Raising a lower bound for paired electrons, a few operators at a time: one N=O bond and one lone pair of methyl nitrite

Methyl nitrite (CH₃NO₂, SMILES CON=O, with its heavy atoms numbered from the left). Its heavy atoms lie in the xy plane. Bond lengths in Å: N–O4 1.20. We keep 6 electrons in 5 localized RHF/cc-pVDZ orbitals, and freeze the other 26. Filled in the mean field: 1 = σ(N–O4), 2 = πz(N–O4), 3 = p(O4). Empty: 4 = πz*(N–O4), 5 = σ*(N–O4).

We keep only the states in which every orbital is empty or holds a pair (seniority zero), so that each orbital is a pseudospin. Let b_p remove the pair from orbital p, and n_p = b_p†b_p. Operators on different orbitals commute, b_p b_p = 0 and b_p b_p† = 1 − n_p. Then H = Σ ε_p n_p + Σ_(p<q) [V_pq n_p n_q + K_pq (b_p†b_q + b_q†b_p)], where ε is the energy of a pair, V the repulsion of two pairs and K the exchange integral. It is defined by these rounded values, in millihartree, and any others are zero.
ε1 = −8574, ε2 = −6597, ε3 = −6734, ε4 = −5259, ε5 = −5430
V12 = 2474, V13 = 2522, V14 = 2365, V15 = 2860, V23 = 2314, V24 = 1848, V25 = 2396, V34 = 1939, V35 = 2430, V45 = 2333
K12 = 71, K13 = 57, K14 = 25, K15 = 200, K23 = 26, K24 = 165, K25 = 33, K34 = 14, K35 = 34, K45 = 39

E₀ is the lowest energy of this H for 3 pairs. Leaving out states can only raise the energy, so a lower bound for this H is not one for the whole active space. ⟨H⟩ is linear in the moments, the expectation values of normal-ordered products. As H is real, we can take the state to be real, so that a product and its adjoint have the same moment. Minimizing ⟨H⟩ over all values of the moments that meet a chosen set of necessary conditions is a semidefinite program, and gives a lower bound (the moment or sum-of-squares hierarchy, or bootstrap).

The conditions that we impose are:
- Products of occupations have the moments of some probability distribution over determinants with 3 pairs. Any other moment has the box bounds ±0.5.
- The square O†O has ⟨O†O⟩ ≥ 0 for every real combination O of the operators in a chosen basis, so that their moment matrix ⟨A†B⟩ is positive semidefinite. The basis can hold products of b, b† and n on up to two orbitals. The matrix has a block for each change in the number of pairs: b (with nb), b† (with nb†), b†b (with 1, n and nn), bb and b†b†. A moment enters the program when it first appears in H or in a condition, so a larger basis can bring new unknowns. So we test a candidate on the known part of its matrix, leaving out the operators whose products with it are new moments.

This H is small enough to diagonalize, so we do that first. To make a trial state, we take the main kets of the exact lowest state, and optimize and round their amplitudes. This trial state, which we don't normalize, gives an upper bound. Its kets list the orbitals that hold a pair.
ψ = 500|1 2 3⟩ − 93|1 3 4⟩ − 33|2 3 5⟩ − 8|1 2 5⟩ − 6|1 3 5⟩ + 6|3 4 5⟩ − 5|1 2 4⟩
Its energy is U ≈ −14639.970, and its correlation energy, counted from its first ket, is 45. The orbitals hold 1.99, 1.93, 2.00, 0.07 and 0.01 electrons. By the gap we mean U minus the lower bound, and by a gain or loss a rise or fall of the lower bound. We also use E₀ to judge our progress and decide when to stop.

We start with an empty basis. The bound is then −15259.

At each step we look for single operators or small groups that would rule out the current minimizer, and shortlist them, mainly by cheap estimates that use ψ. We try each candidate by solving again, and keep the one that raises the bound most per operator. Those that we show or work through are picked afterwards: the winner, and a sample that favours large gains and violations. Choices are made before rounding, and ties or very near ties are broken arbitrarily. Gains, losses and computed bounds follow from the rounded gaps, so a very small gain or loss shows as zero. Moments, matrix entries, weights and other diagnostics are each rounded from unrounded values, so they can disagree in the last digits, or show as zero when small. Numbers are computed in floating point unless they are called proved. Proved bounds are rounded outwards, and the windows between them come from the printed numbers, as do percentages. By the minimizer we mean the optimal moments, taken near their analytic centre if they aren't unique.

The dual solution is a certificate: it writes ⟨H⟩ as the bound plus nonnegative terms, such as weighted squares. A term's slack is its value in ψ, so the slacks add up to the gap and show where the bound, or ψ, falls short. In a tight certificate, an operator's square can therefore have a large weight only if the operator nearly annihilates ψ. A certificate's split into squares isn't unique, so squares that we quote in different places can come from different splits. In tables, O combines the new operators, and perhaps some already in the basis, so that its square has a negative average at the minimizer.

Step 1. The gap is 619. We try 22 candidates, and show 10.
Terms with most slack, taking at most one from each block: 400(0.5 + ⟨b1†b5⟩) has 174; 330(0.5 + ⟨b2†b4⟩) has 106.
The off-diagonal moments that lower the minimizer's energy most, relative to ψ, are ⟨b1†b5⟩ = −0.5 (−0.07 in ψ; coefficient 400 in ⟨H⟩, counting every term with this moment), ⟨b2†b4⟩ = −0.5 (−0.18 in ψ; coefficient 330 in ⟨H⟩) and ⟨b1†b2⟩ = −0.5 (0.00 in ψ; coefficient 142 in ⟨H⟩).
add | O | ⟨O†O⟩ | in ψ | gain
1, b1†b5 | b1†b5 + 0.4 | −0.24 | 0.11 | 187
n1, b1†b5 | b1†b5 + 0.4 n1 | −0.24 | 0.11 | 187
b1, b4, b5 | b4 + b5 + 0.6 b1 | −1.8 | 0.32 | 240
b1†, b2†, b3† | b1† + b2† + b3† | −3.0 | 0.05 | 154
b1†, b2†, b4† | b1† + b2† + 0.6 b4† | −1.8 | 0.17 | 230
b1†, b2†, b5† | b1† + b2† + 0.6 b5† | −1.8 | 0.31 | 284
b1†, n1b3† | b1† + n1b3† | −1.0 | 0.01 | 57
b1†, n1b5† | b1† + 0.4 n1b5† | −0.24 | 0.11 | 181
b2†, b3†, b4† | b2† + b3† + 0.6 b4† | −1.8 | 0.16 | 174
b3†, n3b1† | b3† + n3b1† | −1.0 | 0.01 | 57
We keep b1†, b2† and b5†. To see why b1† and b5† go together, note that b1†|2 3 5⟩ = b5†|1 2 3⟩. These kets have amplitudes −33 and 500 in ψ, so they cancel in b1† + 0.066 b5†. Its square averages to less than 0.000001 in ψ, against 0.0043 for b1† alone. The new certificate has b5† in the square of b1† + 0.16 b2† + 0.1 b5†, with weight 2020, and its cross terms with b5† supply all of the coefficient 400 of ⟨b1†b5⟩ in ⟨H⟩.

Step 2. The gap is 335. We try 22 candidates, and show 11.
Off the diagonal, the energy is lowered most by ⟨b2†b4⟩ = −0.5 (−0.18 in ψ; coefficient 330 in ⟨H⟩), ⟨b1†b3⟩ = −0.5 (0.00 in ψ; coefficient 114 in ⟨H⟩), ⟨b4†b5⟩ = −0.5 (0.00 in ψ; coefficient 78 in ⟨H⟩) and ⟨b3†b5⟩ = −0.5 (−0.02 in ψ; coefficient 68 in ⟨H⟩).
The minimizer has ⟨b4†b5⟩ = −0.5 (0.00 in ψ; coefficient 78 in ⟨H⟩), ⟨n5⟩ = 0 and ⟨n4n5⟩ = 0. For O = n5b4† + 0.4 b5†,
⟨O†O⟩ = [⟨n5⟩ − ⟨n4n5⟩] + 0.16[1 − ⟨n5⟩] + 0.8⟨b4†b5⟩ = 0.00 + 0.16 − 0.40 = −0.24, against 0.17 in ψ.
Adding n5b4† would bring in the new moments ⟨n5b1†b4⟩ and ⟨n5b2†b4⟩, and constrain ⟨b4†b5⟩, whose box-bound term has slack 39. It gains 37.
Other candidates:
add | O | ⟨O†O⟩ | in ψ | gain
1, b2†b4 | b2†b4 + 0.4 | −0.24 | 0.050 | 123
n2, b2†b4 | b2†b4 + 0.4 n2 | −0.24 | 0.044 | 125
b4†b2, n4 | n4 + 0.4 b4†b2 | −0.23 | 0.044 | 116
b2, b4 | b4 + 0.4 b2 | −0.23 | 0.044 | 115
b2, b4, b5 | b4 + 0.9 b5 + 0.3 b2 | −1.1 | 0.01 | 160
b3† | b2† + b3† | −1.0 | 0.04 | 116
b3†, b4† | b2† + b3† + 0.6 b4† | −1.8 | 0.16 | 297
b4† | b1† + b2† + 0.7 b4† | −0.90 | 0.26 | 167
n2b3† | b2† + n2b3† | −1.0 | 0.04 | 26
n2b4†, n4b2† | n4b2† + 0.4 n2b4† | −0.24 | 0.044 | 130
We keep b4†. Note that b2†|1 3 4⟩ = b4†|1 2 3⟩. These kets have amplitudes −93 and 500 in ψ, so they cancel in b2† + 0.19 b4†. Its square averages to 0.00017 in ψ, against 0.034 for b2† alone. The new certificate has b4† in the square of b2† + 0.19 b4† + 0.15 b1† + 0.04 b5†, with weight 883, and its cross terms with b4† supply all of the coefficient 330 of ⟨b2†b4⟩ in ⟨H⟩.

Step 3. The gap is 168.1. We try 22 candidates, and show 8.
Terms with most slack: 114(0.5 + ⟨b1†b3⟩) has 57; 68(0.5 + ⟨b3†b5⟩) has 33; 64(0.5 + ⟨b4†b5⟩) has 32.
(a) The minimizer has ⟨b1†b3⟩ = −0.5 (0.00 in ψ; coefficient 114 in ⟨H⟩), ⟨n1⟩ = 0.99 and ⟨n3⟩ = 1. For O = b1† + b3†,
⟨O†O⟩ = [1 − ⟨n1⟩] + [1 − ⟨n3⟩] + 2⟨b1†b3⟩ = 0.01 + 0.00 − 1.00 = −0.99, against 0.01 in ψ.
Adding b3† would constrain ⟨b1†b3⟩, ⟨b3†b5⟩, ⟨b2†b3⟩ and ⟨b3†b4⟩, whose box-bound terms have slack 57 + 33 + 26 + 14 = 130. It gains 130.3.
(b) The minimizer has ⟨n1n3⟩ = 0.99. For O = b3†b1 − 0.5 n1 + 0.8,
⟨O†O⟩ = [⟨n1⟩ − ⟨n1n3⟩] + 0.25⟨n1⟩ + 0.64 + 1.6⟨b1†b3⟩ − 0.8⟨n1⟩ = 0.00 + 0.25 + 0.64 − 0.80 − 0.79 = −0.70, against 0.094 in ψ.
Adding the constant, n1 and b3†b1 would constrain ⟨b1†b3⟩, whose box-bound term has slack 57. They gain 56.9.
Gains from other candidates: the constant, b3†b1 and n1n2 → 56.8; n1, b1†b3 and n3 → 56.0; b3†b1, n3 and n1n3 → 56.9; b3, b4 and b5 → 72.9; n1b3† → 56.9; n4b5† and n5b4† → 31.7.
We keep b3†. Note that b3†|1 2 5⟩ = b5†|1 2 3⟩. These kets have amplitudes −8 and 500 in ψ, so they cancel in b3† + 0.016 b5†. Its square averages to 0.00010 in ψ, against 0.00034 for b3† alone. The new certificate has b3† in the square of b3† + 0.06 b1† + 0.04 b5† + 0.03 b2† + …, with weight 883, and its cross terms with b3† supply all of the coefficient 114 of ⟨b1†b3⟩ in ⟨H⟩.

Step 4. The gap is 37.8. We try 22 candidates, and show 8.
Terms with most slack: 63(0.5 + ⟨b4†b5⟩) has 32.
The minimizer has ⟨b4†b5⟩ = −0.5 (0.00 in ψ; coefficient 78 in ⟨H⟩), ⟨n4⟩ = 0.04 and ⟨n4n5⟩ = 0. For O = n4b5† + 0.4 b4†,
⟨O†O⟩ = [⟨n4⟩ − ⟨n4n5⟩] + 0.16[1 − ⟨n4⟩] + 0.8⟨b4†b5⟩ = 0.04 + 0.15 − 0.40 = −0.21, against 0.19 in ψ.
Adding n4b5† would bring in the new moments ⟨n4b1†b5⟩, ⟨n4b2†b5⟩ and ⟨n4b3†b5⟩, and constrain ⟨b4†b5⟩, whose box-bound term has slack 31.6. It gains 18.2.
Other candidates:
add | O | ⟨O†O⟩ | in ψ | gain
1, b4†b5 | b4†b5 + 0.4 | −0.24 | 0.17 | 30.2
1, b4†b5, b5†b4 | b4†b5 + 0.9 b5†b4 + 0.7 | −0.81 | 0.53 | 30.3
1, b5†b4, n5 | b5†b4 + 0.9 n5 + 0.3 | −1.1 | 0.14 | 31.4
n4, b4†b5 | n4 + b4†b5 | −1.0 | 0.04 | 31.4
b4, b5 | b4 + b5 | −1.0 | 0.04 | 31.4
n4b5†, n5b4† | n4b5† + n5b4† | −1.0 | 0.04 | 31.4
n5b4† | n5b4† + 0.4 b5† | −0.24 | 0.17 | 30.2
We keep n5b4†. The new certificate has n5b4† in the square of n5b4† + 0.04 b5†, with weight 806, and its cross terms with n5b4† supply 63 of the coefficient 78 of ⟨b4†b5⟩ in ⟨H⟩.

If a square averages to −v at the minimizer, forcing it up to zero should raise the bound by about kv²/2, where k is its stiffness. A new operator often gains more than that, since it allows other squares too. One extra solve gives the stiffness of every square: 1/k = gᵀ(∇²Φ)⁻¹g, where g is the gradient of that average with respect to the independent moments, and Φ = −μ Σ log det is the interior-point solver's barrier, summed over the blocks and scalar inequalities, at the central path's point with μ = gap/200. These estimates can be a poor guide, so we leave them out at steps where box bounds account for much of the gap, and out of a step's table, or its set of worked examples, if that has an estimate far above the gap.

Step 5. The gap is 7.57. We try 22 candidates, and show 9.
Terms with most slack: the square of n5b4† + 0.66 b1† + 0.22 b2† + 0.19 b3† + … with weight 658 has 5.9.
(a) The minimizer has ⟨b4†b5⟩ = −0.039 (0.00 in ψ; coefficient 78 in ⟨H⟩), ⟨n4⟩ = 0.04, ⟨n5⟩ = 0.002 and ⟨n4n5⟩ = 0. For O = n5b4† + 0.6 n4b5†,
⟨O†O⟩ = [⟨n5⟩ − ⟨n4n5⟩] + 0.36[⟨n4⟩ − ⟨n4n5⟩] + 1.2⟨b4†b5⟩ = 0.002 + 0.014 − 0.047 = −0.031, against 0.019 in ψ.
Adding n4b5† would bring in the new moments ⟨n4b1†b5⟩, ⟨n4b2†b5⟩ and ⟨n4b3†b5⟩, and give the enlarged matrix the lowest eigenvalue −0.023, whose eigenvector's square has stiffness 2200, which suggests a gain of 0.58. It gains 1.18.
(b) The minimizer has ⟨n1⟩ = 0.99, ⟨n4⟩ = 0.041, ⟨n1n5⟩ = 0.00, ⟨b1†b4⟩ = 0.00, ⟨b1†b5⟩ = −0.09 and ⟨n5b1†b4⟩ = 0.00. For O = n5 + 0.6 b5†b4 + 0.1 b5†b1,
⟨O†O⟩ = ⟨n5⟩ + 0.36[⟨n4⟩ − ⟨n4n5⟩] + 0.01[⟨n1⟩ − ⟨n1n5⟩] + 1.2⟨b4†b5⟩ + 0.2⟨b1†b5⟩ + 0.12[⟨b1†b4⟩ − ⟨n5b1†b4⟩] = 0.002 + 0.015 + 0.010 − 0.047 − 0.018 + 0.000 = −0.038, against 0.016 in ψ.
Adding b5†b1, b5†b4 and n5 would give eigenvalue −0.029 and stiffness 2600, so we expect 1.1. They gain 6.11.
(c) The minimizer has ⟨n5b1†b4⟩ = 0.0036 (0.000 in ψ; coefficient 0 in ⟨H⟩), ⟨n1n5⟩ = 0.002 and ⟨n4n5⟩ = 0. For O = b4b5 − 0.8 b1b5,
⟨O†O⟩ = ⟨n4n5⟩ + 0.64⟨n1n5⟩ − 1.6⟨n5b1†b4⟩ = 0.0000 + 0.0013 − 0.0058 = −0.0045, against 0.00061 in ψ.
Adding b1b5 and b4b5 would give eigenvalue −0.0029 and stiffness 310000, so we expect 1.3. They gain 1.23.
Gains from other candidates: b1†b5 and b4†b5 → 1.23; b1, b3 and b5 → 1.86; b1, b4 and b5 → 6.10; b1 and b5 → 1.59; n5b1† → 1.90; n5b3† → 0.05.
We keep b5†b1, b5†b4 and n5. Note that n5|2 3 5⟩ = b5†b1|1 2 3⟩. These kets have amplitudes −33 and 500 in ψ, so they cancel in n5 + 0.066 b5†b1. Its square averages to 0.00039 in ψ, against 0.0047 for n5 alone. The new certificate has b5†b1 in the square of n5 + 0.07 b5†b1 + 0.04 b5†b4, with weight 801, and its cross terms with b5†b1 supply 107 of the coefficient 400 of ⟨b1†b5⟩ in ⟨H⟩.

Step 6. The gap is 1.455. We try 22 candidates, and show 10.
(a) The minimizer has ⟨n2n4⟩ = 0.0056 (0.000 in ψ), ⟨n4⟩ = 0.0355 and ⟨b2†b4⟩ = −0.179. For O = n4b2† + 0.2 b4†,
⟨O†O⟩ = [⟨n4⟩ − ⟨n2n4⟩] + 0.04[1 − ⟨n4⟩] + 0.4⟨b2†b4⟩ = 0.0299 + 0.0386 − 0.0716 = −0.0031, against 0.00021 in ψ.
Adding n4b2† would bring in the new moments ⟨n4b1†b2⟩, ⟨n4b2†b3⟩ and ⟨n4b2†b5⟩, and give eigenvalue −0.0051 and stiffness 37000, so we expect 0.48. It gains 0.167.
(b) The minimizer has ⟨b2†b5⟩ = −0.031 (−0.012 in ψ; coefficient 66 in ⟨H⟩) and ⟨b4†b5⟩ = −0.0011 (0.0023 in ψ; coefficient 78 in ⟨H⟩). For A = b5†b4, B = n5 and C = b5†b2,
⟨A†A⟩ = ⟨n4⟩ − ⟨n4n5⟩ = 0.0355
⟨A†B⟩ = ⟨b4†b5⟩ = −0.0011, ⟨B†B⟩ = ⟨n5⟩ = 0.004
⟨A†C⟩ = ⟨b2†b4⟩ − ⟨n5b2†b4⟩ = −0.179, ⟨B†C⟩ = ⟨b2†b5⟩ = −0.031, ⟨C†C⟩ = ⟨n2⟩ − ⟨n2n5⟩ = 0.97
So O = A + 0.9B + 0.2C has ⟨O†O⟩ = −0.0072, against 0.0041 in ψ.
Adding b5†b2 would bring in the new moment ⟨n5b1†b2⟩, and give eigenvalue −0.0038 and stiffness 24000, so we expect 0.17. It gains 0.179.
(c) The minimizer has ⟨n2n5⟩ = 0 (0.004 in ψ). For A = b2†b5† and B = b4†b5†,
⟨A†A⟩ = 1 − ⟨n2⟩ − ⟨n5⟩ + ⟨n2n5⟩ = 0.0299
⟨A†B⟩ = ⟨b2†b4⟩ − ⟨n5b2†b4⟩ = −0.179, ⟨B†B⟩ = 1 − ⟨n4⟩ − ⟨n5⟩ + ⟨n4n5⟩ = 0.96
So O = A + 0.2B has ⟨O†O⟩ = −0.0033, against 0.00019 in ψ.
Adding b2†b5† and b4†b5† would give eigenvalue −0.0033 and stiffness 100000, so we expect 0.54. They gain 0.160.
Gains from other candidates: the constant and n1 → 0.213; the constant, n1 and n1n5 → 0.215; the constant, b2†b4 and n4 → 0.167; the constant and n1n3 → 0.201; n1n5 → 0.215; b1, b5 and n1b5 → 0.215; n5b1† → 0.215.
We keep n1n5.

Step 7. The gap is 1.240. We try 20 candidates, and show 10.
Slack in each block or other part of the certificate, leaving out any that rounds to zero: determinants 0.02, b†b 0.50, b† 0.72.
The minimizer has ⟨b3†b5⟩ = −0.033 (−0.015 in ψ; coefficient 68 in ⟨H⟩), ⟨n5⟩ = 0.0043 (0.0047 in ψ) and ⟨n3n5⟩ = 0.0043. For O = b3†b5 + 0.03,
⟨O†O⟩ = [⟨n5⟩ − ⟨n3n5⟩] + 0.0009 + 0.06⟨b3†b5⟩ = 0.00000 + 0.00090 − 0.00198 = −0.00108, against 0.00022 in ψ.
Adding the constant and b3†b5 would give eigenvalue −0.0011 and stiffness 260000, so we expect 0.16. They gain 0.063, though neither helps alone.
Other candidates:
add | lowest eigenvector of the enlarged matrix | eigenvalue −v | eigenvector's square in ψ | k | kv²/2 | gain
1, b2†b5 | b2†b5 + 0.03 + … | −0.00089 | 0.00051 | 210000 | 0.083 | 0.039
1, b2†b5, b4†b5 | b2†b5 + 0.1 b4†b5 + 0.03 + … | −0.0010 | 0.00041 | 210000 | 0.11 | 0.045
b5†b2 | 0.7 b5†b4 + 0.7 n5 + 0.2 b5†b2 | −0.0039 | 0.0024 | 26000 | 0.20 | 0.197
b1, b2, b5 | b5 + 0.07 b1 + 0.03 b2 | −0.00091 | 0.00062 | 410000 | 0.17 | 0.224
b1, b3, b5 | b5 + 0.07 b1 + 0.03 b3 | −0.0010 | 0.00047 | 390000 | 0.20 | 0.277
b3, b5, n3b5 | 0.8 b5 − 0.7 n3b5 + 0.025 b3 | −0.00059 | 0.00022 | 830000 | 0.14 | 0.063
n5b2, n5b4 | n5b4 + 0.2 n5b2 | −0.00013 | 0.000007 | 250000 | 0.002 | 0.006
n5b3† | 0.8 n5b3† + 0.5 b3† + 0.05 b5† + … | −0.0018 | 0.00062 | 100000 | 0.16 | 0.063
b2b5, b4b5 | b4b5 + 0.2 b2b5 | −0.00013 | 0.000007 | 250000 | 0.002 | 0.006
We keep b5†b2. Note that b5†b4|1 3 4⟩ = b5†b2|1 2 3⟩. These kets have amplitudes −93 and 500 in ψ, so they cancel in b5†b4 + 0.19 b5†b2. Its square averages to 0.00012 in ψ, against 0.033 for b5†b4 alone. The new certificate has b5†b2 in the square of b5†b4 + 0.74 n5 + 0.2 b5†b2, with weight 66, and its cross terms with b5†b2 supply 20 of the coefficient 66 of ⟨b2†b5⟩ in ⟨H⟩.

Step 8. The gap is 1.043. We try 22 candidates, and show 10.
(a) The minimizer has ⟨n5b1†b2⟩ = −0.27 (0.00 in ψ; coefficient 0 in ⟨H⟩), ⟨n1⟩ = 1.00, ⟨n5⟩ = 0.00 and ⟨n2n5⟩ = 0.00. For O = b1† + n5b2†,
⟨O†O⟩ = [1 − ⟨n1⟩] + [⟨n5⟩ − ⟨n2n5⟩] + 2⟨n5b1†b2⟩ = 0.00 + 0.00 − 0.54 = −0.54, against 0.006 in ψ.
Adding n5b2† would bring in the new moment ⟨n5b2†b3⟩, and give eigenvalue −0.27 and stiffness 37, so we expect 1.3, except that a gain can't exceed the gap. It gains 0.444.
(b) The minimizer has ⟨n2⟩ = 0.97, ⟨n1n2⟩ = 0.96 and ⟨n1n5⟩ = 0. For O = b1†b2 + n1n5,
⟨O†O⟩ = [⟨n2⟩ − ⟨n1n2⟩] + ⟨n1n5⟩ + 2⟨n5b1†b2⟩ = 0.01 + 0.00 − 0.54 = −0.53, against 0.006 in ψ.
Adding b1†b2 would bring in the new moments ⟨n2b1†b5⟩ and ⟨b1†b4†b2b5⟩, and give eigenvalue −0.38 and stiffness 18, so we expect 1.3, except that a gain can't exceed the gap. It gains 0.433.
(c) For O = b1†b5 + b2†b5,
⟨O†O⟩ = [⟨n5⟩ − ⟨n1n5⟩] + [⟨n5⟩ − ⟨n2n5⟩] + 2⟨n5b1†b2⟩ = 0.00 + 0.00 − 0.54 = −0.54, against 0.006 in ψ.
Adding b1†b5 and b2†b5 would give eigenvalue −0.27 and stiffness 37, so we expect 1.3, except that a gain can't exceed the gap. They gain 0.433, though neither helps alone.
Gains from other candidates: b2†b1 → 0.437; b1, n5b1 and n5b2 → 0.433; b2, n5b1 and n5b2 → 0.433; n5b1 and n5b2 → 0.433; n1b2†, n5b1† and n5b2† → 0.444; n5b1† → 0.437; b1b5 and b2b5 → 0.433.
We keep n5b2†.

Step 9. The gap is 0.599. We try 19 candidates, and show 8.
Terms with most slack: the square of b3† + 0.1 n5b2† + 0.1 b1† + 0.04 b5† + … with weight 873 has 0.31; the square of n5 + 0.07 b5†b1 + 0.05 b5†b4 + … with weight 756 has 0.20.
add | eigenvector | −v | in ψ | k | kv²/2 | gain
1, b3†b5 | b3†b5 + 0.03 + … | −0.0011 | 0.00035 | 290000 | 0.18 | 0.065
b1†b4 | 0.8 b1†b4 + 0.4 n1n5 + 0.4 n5 + 0.03 b5†b1 | −0.000046 | 0.00017 | 400000 | <0.001 | 0.000
b2†b5, b3†b5, b4†b5 | 0.8 b3†b5 − 0.6 b2†b5 − 0.09 b4†b5 | −0.00034 | 0.000028 | 1900000 | 0.11 | 0.065
n3, b3†b5 | b3†b5 + 0.03 n3 − 0.03 n5 | −0.0011 | 0.00035 | 290000 | 0.18 | 0.065
b1, b3, b5 | b5 + 0.07 b1 + 0.03 b3 | −0.0010 | 0.00049 | 360000 | 0.18 | 0.244
b3, b5, n3b5 | 0.8 b5 − 0.7 n3b5 + 0.03 b3 | −0.00061 | 0.00023 | 920000 | 0.17 | 0.064
n5b3† | 0.8 n5b3† + 0.5 b3† + 0.05 b5† + … | −0.0019 | 0.00066 | 110000 | 0.20 | 0.065
b1b5, b4b5 | 0.7 b4b5 + 0.7 b1b5 | −0.000044 | 0.00011 | 680000 | 0.001 | 0.000
We keep b1, b3 and b5.

Step 10. The gap is 0.355. We try 22 candidates, and show 6.
Terms with most slack: the square of n5b2† + 0.62 b3† + 0.33 b1† + 0.18 n5b4† + … with weight 649 has 0.12; the square of b5 + 0.07 b1 + … with weight 569 has 0.10.
add | eigenvector | −v | in ψ | k | kv²/2 | gain
1, b3†b5 | b3†b5 + 0.021 + … | −0.00043 | 0.000036 | 1200000 | 0.11 | 0.027
b1†b4 | 0.9 b1†b4 + 0.3 n1n5 + 0.3 n5 + … | −0.000042 | 0.00010 | 540000 | <0.001 | 0.001
b2 | b5 + 0.07 b1 + 0.02 b2 + … | −0.00039 | 0.00011 | 2800000 | 0.21 | 0.209
n3b5 | 0.7 b5 − 0.7 n3b5 + … | −0.00022 | 0.000024 | 4300000 | 0.10 | 0.027
n5b3† | 0.9 n5b3† + 0.5 b3† + 0.03 b5† + … | −0.00069 | 0.000068 | 440000 | 0.10 | 0.027
b2b5, b4b5 | b4b5 + 0.2 b2b5 | −0.000071 | 0.000013 | 1400000 | 0.004 | 0.005
We keep b2. The new certificate has b2 in the square of b5 + 0.07 b1 + 0.013 b2 + …, with weight 846, and its cross terms with b2 supply 22 of the coefficient 66 of ⟨b2†b5⟩ in ⟨H⟩.

With 16 operators added, the bound is −14640.116 and the gap is 0.146. We stop here, because little is left to gain in this way.

Gains from completing one block: b†b → 0.079; b → 0.079; b† → 0.054; bb → 0.022; b†b† → 0.000.
Putting every allowed operator into the basis would leave a gap of 0.067.

To see which of the first 9 choices still matter, we take each out of the final basis in turn:
operators | gain when added | loss if removed now
b1†, b2†, b5† | 284 | 179.5
b4† | 167 | 16.52
b3† | 130.3 | 94.5
n5b4† | 30.2 | 0.175
b5†b1, b5†b4, n5 | 6.11 | 5.16
n1n5 | 0.215 | 0.000
b5†b2 | 0.197 | 0.484
n5b2† | 0.444 | 0.098
b1, b3, b5 | 0.244 | 0.453

For a proof in whole numbers, we take the conditions that we chose, and leave out operators or split blocks wherever that loses little. We then search for whole numbers near their sum-of-squares certificate for 20⟨H⟩, by lattice reduction and simulated annealing, having found nothing good enough for 10⟨H⟩. Each Gram matrix Z below is given by its lower triangle. It is positive semidefinite, since in Gaussian elimination every pivot is positive, and so Σ Z_AB ⟨A†B⟩ ≥ 0.

n5: 1068
b5†b4: 699 1039
b5†b2: 146 203 40
b5†b1: 72 48 10 5
Pivots: 1068, 582, 0.19, 0.14

b5: 17714
b1: 1167 77
b3: 319 21 6
b2: 227 15 4 3
Pivots: 17714, 0.12, 0.25, 0.05

b1†: 40752
n5b2†: 10 30636
b2†: 1395 −16576 16658
b3†: 1119 0 516 15047
n5b4†: 48 6346 −3076 0 1365
b4†: 452 −3067 3097 280 −569 579
b5†: 2761 182 105 361 45 36 195
Pivots: 40752, 30636, 7641, 14986, 34, 0.17, 0.14

Subtract the averages of all these from 20⟨H⟩. For example, these coefficients of 20⟨H⟩ split as follows:
⟨b1†b5⟩: 8000 = 144 (b†b) + 2334 (b) + 5522 (b†)
⟨b2†b4⟩: 6600 = 406 (b†b) + 6194 (b†)
⟨b2†b5⟩: 1320 = 292 (b†b) + 454 (b) + 574 (b†)
⟨b3†b4⟩: 560 = 560 (b†)
⟨b3†b5⟩: 1360 = 638 (b) + 722 (b†)
⟨b4†b5⟩: 1560 = 1398 (b†b) + 162 (b†)
The part of the remainder that has only occupations is −73231 − 130810⟨n1⟩ − 115325⟨n2⟩ − 119639⟨n3⟩ − 105640⟨n4⟩ − 124898⟨n5⟩ + 49480⟨n1n2⟩ + 50440⟨n1n3⟩ + 47300⟨n1n4⟩ + 57205⟨n1n5⟩ + 46280⟨n2n3⟩ + 36960⟨n2n4⟩ + 45444⟨n2n5⟩ + 38780⟨n3n4⟩ + 48600⟨n3n5⟩ + 47926⟨n4n5⟩.
Its lowest values on determinants are −292805 on n1n2n3, −292800 on n1n3n4, −292769 on n2n3n5, −292333 on n1n3n5, −292135 on n1n2n5 and −291815 on n2n3n4.
Every other moment cancels.
So E₀ ≥ −292805/20. The computed bound was −14640.116, so this shorter proof gives up 0.134.

With the trial state, we have proved −14640.250 ≤ E₀ ≤ −14639.970, a window of 0.280, or 0.62% of ψ's correlation energy. Our earlier diagonalization gave E₀ ≈ −14640.037, so the lower bound is off by 0.213 and the upper by 0.067.